# A lower bound that keeps the on-site repulsion, by freezing one spin at a time: two Si–H σ bonds of disilane with its Si2–H6, Si2–H7 and Si2–H8 bonds stretched to 1.75 Å

Disilane (H₆Si₂, SMILES [SiH3][SiH3], with its heavy atoms numbered from the left), with its Si2–H6, Si2–H7 and Si2–H8 bonds stretched from 1.47 to 1.75 Å. We keep 4 electrons in 4 atom-centred combinations of RHF/6-31G* orbitals, and freeze the other 30. They are 1 = sp(Si2→H6), 2 = s(H6), 3 = sp(Si2→H8), 4 = s(H8). Only the Coulomb integrals (pp|qq) and the larger exchange integrals (pq|pq) are kept, and the mean field of the others is included in h.

H = Σ h_pq E_pq + ½ Σ (pq|rs) (E_pq E_rs − δ_qr E_ps), where E_pq = a†_p↑ a_q↑ + a†_p↓ a_q↓. It is defined by these rounded integrals, in millihartree, with h_pq = h_qp and (pq|rs) = (qp|rs) = (rs|pq). Any others are zero.
h11 = −1261, h22 = −1289, h33 = −1261, h44 = −1289, h12 = −213, h13 = −47, h14 = −22, h23 = −22, h24 = −6, h34 = −213
(11|11) = 463, (11|22) = 352, (11|33) = 375, (11|44) = 253, (22|22) = 729, (22|33) = 253, (22|44) = 186, (33|33) = 463, (33|44) = 352, (44|44) = 729
(13|13) = 40

Proved bounds are rounded outwards, gaps and percentages come from the printed bounds, and a number after “at most” is rounded up. Means, estimates and other approximate numbers below are rounded one at a time, so a list of them can miss its exact total in the last digit, and one that shows as zero may just be small.

The aim is to bound the lowest energy E of 4 electrons from below, by an argument whose matrices have only one row for each orbital. Write n1 = E_11, T12 = E_12 + E_21 and so on, and |A|² = A†A.

## A trial state

For an upper bound use a Gutzwiller state ψ. Start from the determinant with these molecular orbitals, given as unnormalized combinations of orbitals 1 to 4:
two electrons in each of (34, 50, 2, −1) and (2, −1, 34, 50)
Expand it in occupations of the original orbitals, and multiply each term by g_p for every doubly occupied p, with g = (1, 0.55, 1, 0.55).
Summing exactly over its 36 determinants gives, for the occupations and the main hops,
⟨n1⟩ ≈ 0.94, ⟨n2⟩ ≈ 1.06, ⟨n3⟩ ≈ 0.94, ⟨n4⟩ ≈ 1.06, ⟨T12⟩ ≈ 1.90, ⟨T13⟩ ≈ 0.16, ⟨T34⟩ ≈ 1.90
The one-electron part of H has the mean −5921.87 and the repulsion 1922.44, both rounded up, so E ≤ −3999.4.

## Dropping the fluctuations

Measure the charges from round values near their means, δn = n − (0.9, 1.1, 0.9, 1.1), and let W = ½ Σ (pp|qq) δn_p δn_q, summed over all p and q. Each exchange integral contributes ½ (pq|pq)(T_pq² − n_p − n_q) to H. Centre its square in the same way, and let
X = 20(T13 − 0.2)²
Then
H − W − X = −2984.63 − 92.8 n1 − 102.5 n2 − 92.8 n3 − 102.5 n4 − 213 T12 − 39 T13 − 22 T14 − 22 T23 − 6 T24 − 213 T34
Call the matrix of this one-electron operator F. Its eigenvalues, rounded down and checked exactly, are −355.5, −267.4, 115.1 and 117. The Coulomb matrix (pp|qq) is positive definite, so dropping W and X and filling the lowest levels gives Onsager's bound, E ≥ −2984.63 − 2·355.5 − 2·267.4 = −4230.43.

That is about 231.0 below the upper bound, and ⟨W⟩ in ψ accounts for 174.3 of it, because hopping keeps the charges fluctuating:
⟨δn1²⟩ ≈ 0.36, ⟨δn2²⟩ ≈ 0.36, ⟨δn3²⟩ ≈ 0.36, ⟨δn4²⟩ ≈ 0.36

## How much on-site repulsion can be kept

The next argument can handle on-site terms ½ u_p δn_p², so take as much of them out of W as leaves the rest a sum of squares. Then Σ u_p c_p² can't exceed Σ (pp|qq) c_p c_q for any charges c that add up to zero. The tightest limits from moving one charge between two orbitals, along with the tightest for each orbital, are
u1 + u2 ≤ 488, u1 + u3 ≤ 176, u3 + u4 ≤ 488
W is smallest on a pattern of charges near c = (4, −1, −4, 1), which gives the limit 16 u1 + u2 + 16 u3 + u4 ≤ 2318.
Each unit of u_p gains about ½ ⟨δn_p²⟩, and the estimates here use unrounded values. Equal values can go up to about 67, for an estimated gain of 48. By this estimate, it is better to spend where the fluctuation is largest for its coefficient in these limits. Within the limits from every possible c, we maximize a weighted sum of the √(u_p + ū), where ū is the limit for equal values. We try weighting by the fluctuations, and then by how fast each u_p raises the next argument's bound, and keep the u with the higher bound. Tuning numerically gives
u = (20, 392, 20, 392), with an estimated gain of 147.
With these values, the rest of W is smallest on a pattern of charges near c = (3, −2, −3, 2), which gives the limit 9 u1 + 4 u2 + 9 u3 + 4 u4 ≤ 3552.
The δn add up to zero, so eliminate δn4 from W′ = W − ½ Σ u_p δn_p² and complete the square in each of the others in turn. The weights are about 137, 37 and 3.0, all positive, so W′ ≥ 0, and dropping it leaves a Hubbard model.

## Freezing one spin at a time

Let z_p = n_p − 1 and s_pσ = 2 a†_pσ a_pσ − 1, which is ±1. Then ½ u_p z_p² = Δ_p (1 + s_p↑ s_p↓), with Δ = u/4. Following Langer and Mattis, give half of this interaction to each spin. The up electrons then move in a potential ±Δ_p that the down electrons set:
K↑ = Σ M_pq (a†_p↑ a_q↑ − ½ δ_pq), with M_pq = f_pq + δ_pq Δ_p s_p↓,
and likewise for K↓. Off the diagonal, f = F. On it, f_pp = F_pp − u_p z̄_p − μ − v_p, where z̄ = z − δn is roughly the mean of z, and μ is a chemical potential, which is tuned, and usually puts zero between the filled and empty eigenvalues of f, or near a half-filled one. The terms v_p z_p are held back to cancel ones that the squares will produce, so v is adjusted to match those, both before and after the squares are rounded. Take
Δ = (5, 98, 5, 98)
z̄ = (−0.1, 0.1, −0.1, 0.1)
μ = −93
v = (0.2, −8.7, 0.2, −7.7)
Then f has the diagonal (2, −40, 2, −41). The constant gains tr F + Σ Δ + ½ Σ u z̄² + μ Σ z, and becomes −2984.63 − 390.6 + 206 + 4.12 = −3165.11. So
H ≥ K↑ + K↓ − 3165.11 + 0.2 z1 − 8.7 z2 + 0.2 z3 − 7.7 z4

For two vectors χ and φ, let C = Σ χ_p a_p↑ and B = Σ (Mφ)_p a_p↑. The s_p↓ commute with every a_q↑, so B†B + BB† is just |Mφ|², and the terms with six fermion operators cancel between these two squares:
|wC + B|² + |wC† − B†|² = w² |χ|² + |Mφ|² + w ([C†, B] + [B†, C])
If the χ and φ run over dual bases, the commutators add up to 4K↑. Since s² = 1, |Mφ|² = φ·Qφ + 2 Σ Δ_p φ_p (fφ)_p s_p↓, where Q = f² + Δ². So, dividing by 4w and adding the two spins,
K↑ + K↓ ≥ −Σ (w |χ|² + φ·Qφ/w)/2 − Σ r_p z_p, with r_p = Δ_p Σ φ_p (fφ)_p/w,
where the unlabelled sums run over the basis, and each member has its own w > 0. Call the first sum the cost. The lower triangle of Q, rounded, is
1: 47403
2: 9084, 57093
3: 9216, 10421, 47403
4: 10443, 9858, 9297, 57174

## Choosing the basis

The simplest choice makes χ = φ each orbital in turn, with w = √Q_pp. The cost is then about 218 + 239 + 218 + 239 = 914, which would give about −4079 if the terms in z still cancelled. That wastes the off-diagonal part of Q. Replacing the basis vector φ⁽ᵏ⁾ by φ⁽ᵏ⁾ − x φ⁽ʲ⁾, and χ⁽ʲ⁾ by χ⁽ʲ⁾ + x χ⁽ᵏ⁾, keeps the bases dual. To second order it is best at x = Q_jk/(w_j (w_j + w_k)), where it gains Q_jk²/(2 w_j w_k (w_j + w_k)). These are the pairs with a Q_jk that is not rounded to zero, or the twelve largest if there are more, worked out from the unrounded Q.

| j, k | x | estimated gain |
| --- | --- | --- |
| 1, 2 | 0.09 | 1.7 |
| 1, 3 | 0.10 | 2.1 |
| 1, 4 | 0.10 | 2.3 |
| 2, 3 | 0.10 | 2.3 |
| 2, 4 | 0.09 | 1.8 |
| 3, 4 | 0.09 | 1.8 |

No basis can bring the cost below the trace of √Q, which is about 903. That is reached when Σ w χχᵀ = √Q, so take the χ from completing squares in √Q, which to first order gives the x above. We choose the basis before the last adjustment of v, and so with a Q slightly different from the one shown. The dual vectors φ form a triangular matrix. Round it to one decimal, move entries below its diagonal by 0.1 where that lowers the cost, and drop those that gain almost nothing. The χ are then the exact duals of the φ, and are shown rounded. Each w is near √(φ·Qφ/|χ|²), and each cost (w |χ|² + φ·Qφ/w)/2 is rounded up.

| φ | χ | φ·Qφ | w | cost |
| --- | --- | --- | --- | --- |
| (1, 0, 0, 0) | (1, 0.1, 0.11, 0.12) | 47403 | 214 | 221.7 |
| (−0.1, 1, 0, 0) | (0, 1, 0.1, 0.11) | 55750 | 234 | 238.8 |
| (−0.1, −0.1, 1, 0) | (0, 0, 1, 0.1) | 44702 | 210 | 212.5 |
| (−0.1, −0.1, −0.1, 1) | (0, 0, 0, 1) | 53348 | 231 | 231 |

They give r ≈ (0.54, −8.90, 0.64, −7.17). Since |z_p| ≤ 1, what is left of Σ (v_p − r_p) z_p is at least −1.6. Hence
E ≥ −3165.11 − 221.7 − 238.8 − 212.5 − 231 − 1.6 = −4070.71
which closes 69% of the gap between Onsager's bound and the upper bound.

## Where the slack is

The lower bound is at most 71.4 below the upper bound. Evaluating each nonnegative part in ψ shows where that slack lies.

| part | slack |
| --- | --- |
| W′, the repulsion that was dropped | 27.6 |
| X, the exchange squares | 19.9 |
| the squares of the first row | 8.2 |
| the squares of the second row | 2.6 |
| the squares of the third row | 8.4 |
| the squares of the fourth row | 2.9 |
| rounding, and the leftover terms in z | 1.8 |

## Result

So, rounding outwards, −4070.8 ≤ E ≤ −3999.4 is proved for this Hamiltonian. The window is 71.4 millihartree wide. Diagonalizing in floating point gives E ≈ −4000.8, which isn't part of the proof.

# The same method for three C–H σ bonds and one lone pair of methylketene

Methylketene (C₃H₄O, SMILES CC=C=O, with its heavy atoms numbered from the left). Bond lengths in Å: C1–H5, C1–H6, C1–H7 1.09. We keep 8 electrons in 7 atom-centred combinations of RHF/6-31G orbitals, and freeze the other 22. They are 1 = sp(C1→H5), 2 = s(H5), 3 = sp(C1→H6), 4 = s(H6), 5 = sp(C1→H7), 6 = s(H7), 7 = p(O). Only the Coulomb integrals (pp|qq) and the larger exchange integrals (pq|pq) are kept, and the mean field of the others is included in h.

H = Σ h_pq E_pq + ½ Σ (pq|rs) (E_pq E_rs − δ_qr E_ps), where E_pq = a†_p↑ a_q↑ + a†_p↓ a_q↓. It is defined by these rounded integrals, in units of 10 millihartree, with h_pq = h_qp and (pq|rs) = (qp|rs) = (rs|pq). Any others are zero.
h11 = −332, h22 = −248, h33 = −331, h44 = −241, h55 = −331, h66 = −241, h77 = −215, h12 = −41, h13 = −5, h14 = −5, h15 = −5, h16 = −5, h23 = −5, h24 = −6, h25 = −5, h26 = −6, h34 = −40, h35 = −6, h36 = −5, h37 = 3, h45 = −5, h46 = −6, h47 = −1, h56 = −40, h57 = −3, h67 = 1
(11|11) = 78, (11|22) = 49, (11|33) = 65, (11|44) = 38, (11|55) = 65, (11|66) = 38, (11|77) = 16, (22|22) = 82, (22|33) = 38, (22|44) = 26, (22|55) = 38, (22|66) = 26, (22|77) = 16, (33|33) = 78, (33|44) = 49, (33|55) = 65, (33|66) = 38, (33|77) = 15, (44|44) = 82, (44|55) = 38, (44|66) = 26, (44|77) = 13, (55|55) = 78, (55|66) = 49, (55|77) = 15, (66|66) = 82, (66|77) = 13, (77|77) = 71
(13|13) = 7, (15|15) = 7, (35|35) = 7

The aim is to bound the lowest energy E of 8 electrons from below, by an argument whose matrices have only one row for each orbital.

## A trial state

For an upper bound use a Gutzwiller state ψ. Start from the determinant with these molecular orbitals, given as unnormalized combinations of orbitals 1 to 7:
two electrons in each of (50, 39, 0, 1, 0, 1, 0), (0, 0, 50, 39, 0, 0, 0), (0, 0, 0, 0, 50, 39, 0) and (0, 0, 0, 1, 0, −1, 50)
Expand it in occupations of the original orbitals, and multiply each term by g_p for every doubly occupied p, with g = (0.7, 0.95, 0.75, 0.9, 0.75, 0.9, 0.7).
Summing exactly over its 441 determinants gives, for the occupations and the main hops,
⟨n1⟩ ≈ 1.08, ⟨n2⟩ ≈ 0.92, ⟨n3⟩ ≈ 1.13, ⟨n4⟩ ≈ 0.87, ⟨n5⟩ ≈ 1.13, ⟨n6⟩ ≈ 0.87, ⟨n7⟩ ≈ 2.00, ⟨T12⟩ ≈ 1.95, ⟨T13⟩ ≈ −0.02, ⟨T14⟩ ≈ 0.03, ⟨T15⟩ ≈ −0.02, ⟨T16⟩ ≈ 0.03, ⟨T23⟩ ≈ −0.02, ⟨T24⟩ ≈ 0.03, ⟨T25⟩ ≈ −0.02, ⟨T26⟩ ≈ 0.03, ⟨T34⟩ ≈ 1.95, ⟨T35⟩ ≈ 0.00, ⟨T36⟩ ≈ 0.00, ⟨T45⟩ ≈ 0.00, ⟨T46⟩ ≈ 0.00, ⟨T56⟩ ≈ 1.95
The one-electron part of H has the mean −2419.5798 and the repulsion 947.0796, both rounded up, so E ≤ −1472.50.

## Dropping the fluctuations

Measure the charges from round values near their means, δn = n − (1.1, 0.9, 1.1, 0.9, 1.1, 0.9, 2), and let W = ½ Σ (pp|qq) δn_p δn_q, summed over all p and q. Each exchange integral contributes ½ (pq|pq)(T_pq² − n_p − n_q) to H. Centre its square in the same way, and let
X = 3.5 T13² + 3.5 T15² + 3.5 T35²
Then
H − W − X = −1230.38 − 4.7 n1 + 1.1 n2 − 5.7 n3 + 2.1 n4 − 5.7 n5 + 2.1 n6 − 20.1 n7 − 41 T12 − 5 T13 − 5 T14 − 5 T15 − 5 T16 − 5 T23 − 6 T24 − 5 T25 − 6 T26 − 40 T34 − 6 T35 − 5 T36 + 3 T37 − 5 T45 − 6 T46 − T47 − 40 T56 − 3 T57 + T67
Its eigenvalues, rounded down and checked exactly, are −63.56, −32.36, −31.46, −19.92, 37.11, 39.59 and 39.66. The Coulomb matrix (pp|qq) is positive definite, so dropping W and X and filling the lowest levels gives Onsager's bound, E ≥ −1230.38 − 2·63.56 − 2·32.36 − 2·31.46 − 2·19.92 = −1524.98.

That is about 52.48 below the upper bound, and ⟨W⟩ in ψ accounts for 37.20 of it, because hopping keeps the charges fluctuating:
⟨δn1²⟩ ≈ 0.40, ⟨δn2²⟩ ≈ 0.40, ⟨δn3²⟩ ≈ 0.40, ⟨δn4²⟩ ≈ 0.40, ⟨δn5²⟩ ≈ 0.40, ⟨δn6²⟩ ≈ 0.40, ⟨δn7²⟩ ≈ 0.00

## How much on-site repulsion can be kept

The next argument can handle on-site terms ½ u_p δn_p², so take as much of them out of W as leaves the rest a sum of squares. Then Σ u_p c_p² can't exceed Σ (pp|qq) c_p c_q for any charges c that add up to zero. The tightest limits from moving one charge between two orbitals, along with the tightest for each orbital, are
u1 + u2 ≤ 62, u1 + u3 ≤ 26, u1 + u5 ≤ 26, u1 + u7 ≤ 117, u3 + u4 ≤ 62, u3 + u5 ≤ 26, u5 + u6 ≤ 62
W is smallest on a pattern of charges near c = (5, −1, −3, 1, −3, 1, 0), which gives the limit 25 u1 + u2 + 9 u3 + u4 + 9 u5 + u6 ≤ 500.
Equal values can go up to about 10.3, for an estimated gain of 12.4. Tuning numerically gives
u = (5, 39, 5, 39, 5, 39, 17), with an estimated gain of 26.4.
With these values, the rest of W is smallest on a pattern of charges near c = (3, −2, −2, 1, −1, 1, 0), which gives the limit 9 u1 + 4 u2 + 4 u3 + u4 + u5 + u6 ≤ 320.
The δn add up to zero, so eliminate δn7 from W′ = W − ½ Σ u_p δn_p² and complete the square in each of the others in turn. The weights are about 48, 6.0, 6.8, 1.8, 5.6 and 1.4, all positive, so W′ ≥ 0, and dropping it leaves a Hubbard model.

## Freezing one spin at a time

Take
Δ = (1.25, 9.75, 1.25, 9.75, 1.25, 9.75, 4.25)
z̄ = (0.1, −0.1, 0.1, −0.1, 0.1, −0.1, 1)
μ = 1
v = (−0.2, 0.8, −0.2, 1.2, −0.2, 1.4, −4.2)
Then f has the diagonal (−6, 3.2, −7, 3.8, −7, 3.6, −33.9). The constant gains tr F + Σ Δ + ½ Σ u z̄² + μ Σ z, and becomes −1230.38 − 30.9 + 37.25 + 9.16 + 1 = −1213.87. So
H ≥ K↑ + K↓ − 1213.87 − 0.2 z1 + 0.8 z2 − 0.2 z3 + 1.2 z4 − 0.2 z5 + 1.4 z6 − 4.2 z7

The lower triangle of Q, rounded, is
1: 1819
2: 225, 1908
3: 525, 524, 1771
4: 512, 424, 240, 1833
5: 525, 524, 525, 554, 1771
6: 513, 425, 555, 416, 248, 1831
7: 0, 0, −70, −81, 70, 81, 1187

## Choosing the basis

The simplest choice makes χ = φ each orbital in turn, with w = √Q_pp. The cost is then about 42.6 + 43.7 + 42.1 + 42.8 + 42.1 + 42.8 + 34.5 = 290.6, which would give about −1504.5 if the terms in z still cancelled. That wastes the off-diagonal part of Q. These are the pairs with a Q_jk that is not rounded to zero, or the twelve largest if there are more, worked out from the unrounded Q.

| j, k | x | estimated gain |
| --- | --- | --- |
| 1, 3 | 0.15 | 0.91 |
| 1, 4 | 0.14 | 0.84 |
| 1, 5 | 0.15 | 0.91 |
| 1, 6 | 0.14 | 0.84 |
| 2, 3 | 0.14 | 0.87 |
| 2, 4 | 0.11 | 0.56 |
| 2, 5 | 0.14 | 0.87 |
| 2, 6 | 0.11 | 0.56 |
| 3, 5 | 0.15 | 0.92 |
| 3, 6 | 0.16 | 1.01 |
| 4, 5 | 0.15 | 1.00 |
| 4, 6 | 0.11 | 0.55 |

No basis can bring the cost below the trace of √Q, which is about 282.3. That is reached when Σ w χχᵀ = √Q, so take the χ from completing squares in √Q, which to first order gives the x above.

| φ | χ | φ·Qφ | w | cost |
| --- | --- | --- | --- | --- |
| (1, 0, 0, 0, 0, 0, 0) | (1, 0, 0.1, 0.1, 0.12, 0.12, 0) | 1819 | 42 | 43.68 |
| (0, 1, 0, 0, 0, 0, 0) | (0, 1, 0.1, 0.1, 0.12, 0.12, 0) | 1908 | 43 | 44.74 |
| (−0.1, −0.1, 1, 0, 0, 0, 0) | (0, 0, 1, 0, 0.1, 0.1, 0) | 1603 | 40 | 40.44 |
| (−0.1, −0.1, 0, 1, 0, 0, 0) | (0, 0, 0, 1, 0.1, 0.1, 0) | 1687 | 41 | 41.49 |
| (−0.1, −0.1, −0.1, −0.1, 1, 0, 0) | (0, 0, 0, 0, 1, 0, 0) | 1467 | 38 | 38.31 |
| (−0.1, −0.1, −0.1, −0.1, 0, 1, 0) | (0, 0, 0, 0, 0, 1, 0) | 1572 | 40 | 39.65 |
| (0, 0, 0, 0, 0, 0, 1) | (0, 0, 0, 0, 0, 0, 1) | 1187 | 34 | 34.46 |

They give r ≈ (−0.181, 0.838, −0.189, 1.204, −0.161, 1.414, −4.238). Since |z_p| ≤ 1, what is left of Σ (v_p − r_p) z_p is at least −0.17. Hence
E ≥ −1213.87 − 43.68 − 44.74 − 40.44 − 41.49 − 38.31 − 39.65 − 34.46 − 0.17 = −1496.81
which closes 54% of the gap between Onsager's bound and the upper bound.

## Where the slack is

The lower bound is at most 24.31 below the upper bound.

| part | slack |
| --- | --- |
| W′, the repulsion that was dropped | 10.84 |
| X, the exchange squares | 10.38 |
| the squares of the first row | 0.75 |
| the squares of the second row | 0.14 |
| the squares of the third row | 0.63 |
| the squares of the fourth row | 0.19 |
| the squares of the fifth row | 0.57 |
| the squares of the sixth row | 0.17 |
| the squares of the seventh row | 0.40 |
| rounding, and the leftover terms in z | 0.24 |

## Result

So −1496.81 ≤ E ≤ −1472.50 is proved for this Hamiltonian. The window is 24.31 wide (about 243 millihartree). Diagonalizing in floating point gives E ≈ −1473.31, which isn't part of the proof.